Pair creation of bosons on a strip of three triangles

The a are boson annihilation operators. Enclose the lowest eigenvalue E₀ of
  (a) H = 5a₁†a₁ + 5a₂†a₂ + 9a₃†a₃ + 5a₄†a₄ + 5a₅†a₅ + (a₁a₂ + a₁a₃ + a₂a₃ + 2a₂a₄ + a₃a₄ + a₃a₅ + a₄a₅ + h.c.)
  (b) H = 11a₁†a₁ + 11a₂†a₂ + 11a₃†a₃ + 11a₄†a₄ + 11a₅†a₅ + (2a₁a₂ + 4a₁a₃ + 2a₂a₃ + 4a₂a₄ + 2a₃a₄ + 4a₃a₅ + 2a₄a₅ + h.c.)
  (c) H = 7a₁†a₁ + 12a₂†a₂ + 7a₃†a₃ + 12a₄†a₄ + 7a₅†a₅ + (3a₁a₂ + a₁a₃ + a₂a₃ + a₂a₄ + a₃a₄ + a₃a₅ + 3a₄a₅ + h.c.)

Bounds are rounded outwards (lower ones down, upper ones up). Percentages come from the rounded numbers as printed.

(a) Write |A|² for A†A, and share each pair term between the squares of its two sites:
  |8a₁ + a₂† + a₃†|² = 2 + 64a₁†a₁ + a₂†a₂ + a₃†a₃ + (8a₁a₂ + 8a₁a₃ + a₃†a₂ + h.c.)
  |a₁† + 8a₂ + a₃† + 2a₄†|² = 6 + a₁†a₁ + 64a₂†a₂ + a₃†a₃ + 4a₄†a₄ + (8a₁a₂ + a₃†a₁ + 2a₄†a₁ + 8a₂a₃ + 16a₂a₄ + 2a₄†a₃ + h.c.)
  |a₁† + a₂† + 16a₃ + a₄† + a₅†|² = 4 + a₁†a₁ + a₂†a₂ + 256a₃†a₃ + a₄†a₄ + a₅†a₅ + (a₂†a₁ + 16a₁a₃ + a₄†a₁ + a₅†a₁ + 16a₂a₃ + a₄†a₂ + a₅†a₂ + 16a₃a₄ + 16a₃a₅ + a₅†a₄ + h.c.)
  |2a₂† + a₃† + 8a₄ + a₅†|² = 6 + 4a₂†a₂ + a₃†a₃ + 64a₄†a₄ + a₅†a₅ + (2a₃†a₂ + 16a₂a₄ + 2a₅†a₂ + 8a₃a₄ + a₅†a₃ + 8a₄a₅ + h.c.)
  |a₃† + a₄† + 8a₅|² = 2 + a₃†a₃ + a₄†a₄ + 64a₅†a₅ + (a₄†a₃ + 8a₃a₅ + 8a₄a₅ + h.c.)
Subtracting these from H with weights 1/16, 1/16, 1/32, 1/16, 1/16 leaves R, where
  32R = −36 + 29a₁†a₁ + 21a₂†a₂ + 24a₃†a₃ + 21a₄†a₄ + 29a₅†a₅ − (a₂†a₁ + 2a₃†a₁ + 5a₄†a₁ + a₅†a₁ + 6a₃†a₂ + a₄†a₂ + 5a₅†a₂ + 6a₄†a₃ + 2a₅†a₃ + a₅†a₄ + h.c.).
Its quadratic part is diagonally dominant, hence nonnegative, so E₀ ≥ −9/8 = −1.125.

For an upper bound, take (14 − a₁†a₂† − a₁†a₃† − a₂†a₃† − 3a₂†a₄† − a₃†a₄† − a₃†a₅† − a₄†a₅†)|0⟩. With amplitudes v₀ and vᵢⱼ, pair couplings g and frequencies ω, the energy is 2v₀Σ gᵢⱼvᵢⱼ + Σ (ωᵢ + ωⱼ)vᵢⱼ² over the squared norm. So ⟨H⟩ = [28·(−12) + 10 + 14 + 14 + 10·9 + 14 + 14 + 10]/211 = −170/211 ≤ −0.8056.

Hence −1.125 ≤ E₀ ≤ −0.8056, a gap of 40% of the trial energy's depth below the vacuum (at 0). Numerically (uncertified) E₀ ≈ −0.9637, so the lower bound has 51% of the slack.

(b) Take
  |9a₁ + a₂† + 2a₃†|² = 5 + 81a₁†a₁ + a₂†a₂ + 4a₃†a₃ + (9a₁a₂ + 18a₁a₃ + 2a₃†a₂ + h.c.)
  |a₁† + 9a₂ + a₃† + 2a₄†|² = 6 + a₁†a₁ + 81a₂†a₂ + a₃†a₃ + 4a₄†a₄ + (9a₁a₂ + a₃†a₁ + 2a₄†a₁ + 9a₂a₃ + 18a₂a₄ + 2a₄†a₃ + h.c.)
  |2a₁† + a₂† + 9a₃ + a₄† + 2a₅†|² = 10 + 4a₁†a₁ + a₂†a₂ + 81a₃†a₃ + a₄†a₄ + 4a₅†a₅ + (2a₂†a₁ + 18a₁a₃ + 2a₄†a₁ + 4a₅†a₁ + 9a₂a₃ + a₄†a₂ + 2a₅†a₂ + 9a₃a₄ + 18a₃a₅ + 2a₅†a₄ + h.c.)
  |2a₂† + a₃† + 9a₄ + a₅†|² = 6 + 4a₂†a₂ + a₃†a₃ + 81a₄†a₄ + a₅†a₅ + (2a₃†a₂ + 18a₂a₄ + 2a₅†a₂ + 9a₃a₄ + a₅†a₃ + 9a₄a₅ + h.c.)
  |2a₃† + a₄† + 9a₅|² = 5 + 4a₃†a₃ + a₄†a₄ + 81a₅†a₅ + (2a₄†a₃ + 18a₃a₅ + 9a₄a₅ + h.c.)
Subtracting these from H with weights 1/9, 1/9, 1/9, 1/9, 1/9 leaves R, where
  9R = −32 + 13a₁†a₁ + 12a₂†a₂ + 8a₃†a₃ + 12a₄†a₄ + 13a₅†a₅ − (2a₂†a₁ + a₃†a₁ + 4a₄†a₁ + 4a₅†a₁ + 4a₃†a₂ + a₄†a₂ + 4a₅†a₂ + 4a₄†a₃ + a₅†a₃ + 2a₅†a₄ + h.c.).
The quadratic part of 9R is (1/8)|−a₁ − 4a₂ + 8a₃ − 4a₄ − a₅|² + (1/40)|−5a₁ + 20a₂ − 6a₄ − 9a₅|² + (1/4)|7a₁ − 3a₄ − 3a₅|² + (1/860)|−61a₄ + 86a₅|² + (217/86)|a₄|², so E₀ ≥ −32/9 ≥ −3.5556.

For an upper bound, take (12 − a₁†a₂† − 2a₁†a₃† − a₂†a₃† − 2a₂†a₄† − a₃†a₄† − 2a₃†a₅† − a₄†a₅†)|0⟩. So ⟨H⟩ = [24·(−32) + 22 + 22·4 + 22 + 22·4 + 22 + 22·4 + 22]/160 = −13/5 = −2.6.

Hence −3.5556 ≤ E₀ ≤ −2.6, a gap of 37% of the trial energy's depth below the vacuum (at 0). Numerically E₀ ≈ −3.3302, so the upper bound has 76% of the slack.

(c) Take
  |12a₁ + 2a₂† + a₃†|² = 5 + 144a₁†a₁ + 4a₂†a₂ + a₃†a₃ + (24a₁a₂ + 12a₁a₃ + 2a₃†a₂ + h.c.)
  |4a₁† + 22a₂ + a₃† + a₄†|² = 18 + 16a₁†a₁ + 484a₂†a₂ + a₃†a₃ + a₄†a₄ + (88a₁a₂ + 4a₃†a₁ + 4a₄†a₁ + 22a₂a₃ + 22a₂a₄ + a₄†a₃ + h.c.)
  |a₁† + a₂† + 12a₃ + a₄† + a₅†|² = 4 + a₁†a₁ + a₂†a₂ + 144a₃†a₃ + a₄†a₄ + a₅†a₅ + (a₂†a₁ + 12a₁a₃ + a₄†a₁ + a₅†a₁ + 12a₂a₃ + a₄†a₂ + a₅†a₂ + 12a₃a₄ + 12a₃a₅ + a₅†a₄ + h.c.)
  |a₂† + a₃† + 22a₄ + 4a₅†|² = 18 + a₂†a₂ + a₃†a₃ + 484a₄†a₄ + 16a₅†a₅ + (a₃†a₂ + 22a₂a₄ + 4a₅†a₂ + 22a₃a₄ + 4a₅†a₃ + 88a₄a₅ + h.c.)
  |a₃† + 2a₄† + 12a₅|² = 5 + a₃†a₃ + 4a₄†a₄ + 144a₅†a₅ + (2a₄†a₃ + 12a₃a₅ + 24a₄a₅ + h.c.)
Subtracting these from H with weights 1/24, 1/44, 1/24, 1/44, 1/24 leaves R, where
  264R = −370 + 157a₁†a₁ + 203a₂†a₂ + 230a₃†a₃ + 203a₄†a₄ + 157a₅†a₅ − (11a₂†a₁ + 24a₃†a₁ + 35a₄†a₁ + 11a₅†a₁ + 28a₃†a₂ + 11a₄†a₂ + 35a₅†a₂ + 28a₄†a₃ + 24a₅†a₃ + 11a₅†a₄ + h.c.).
Its quadratic part is diagonally dominant, hence nonnegative, so E₀ ≥ −185/132 ≥ −1.4016.

For an upper bound, take (15 − 2a₁†a₂† − a₁†a₃† − a₂†a₃† − a₂†a₄† − a₃†a₄† − a₃†a₅† − 2a₄†a₅†)|0⟩. So ⟨H⟩ = [30·(−17) + 19·4 + 14 + 19 + 24 + 19 + 14 + 19·4]/238 = −134/119 ≤ −1.1260.

Hence −1.4016 ≤ E₀ ≤ −1.1260, a gap of 24% of the trial energy's depth below the vacuum (at 0). Numerically E₀ ≈ −1.2918, so the upper bound has 60% of the slack.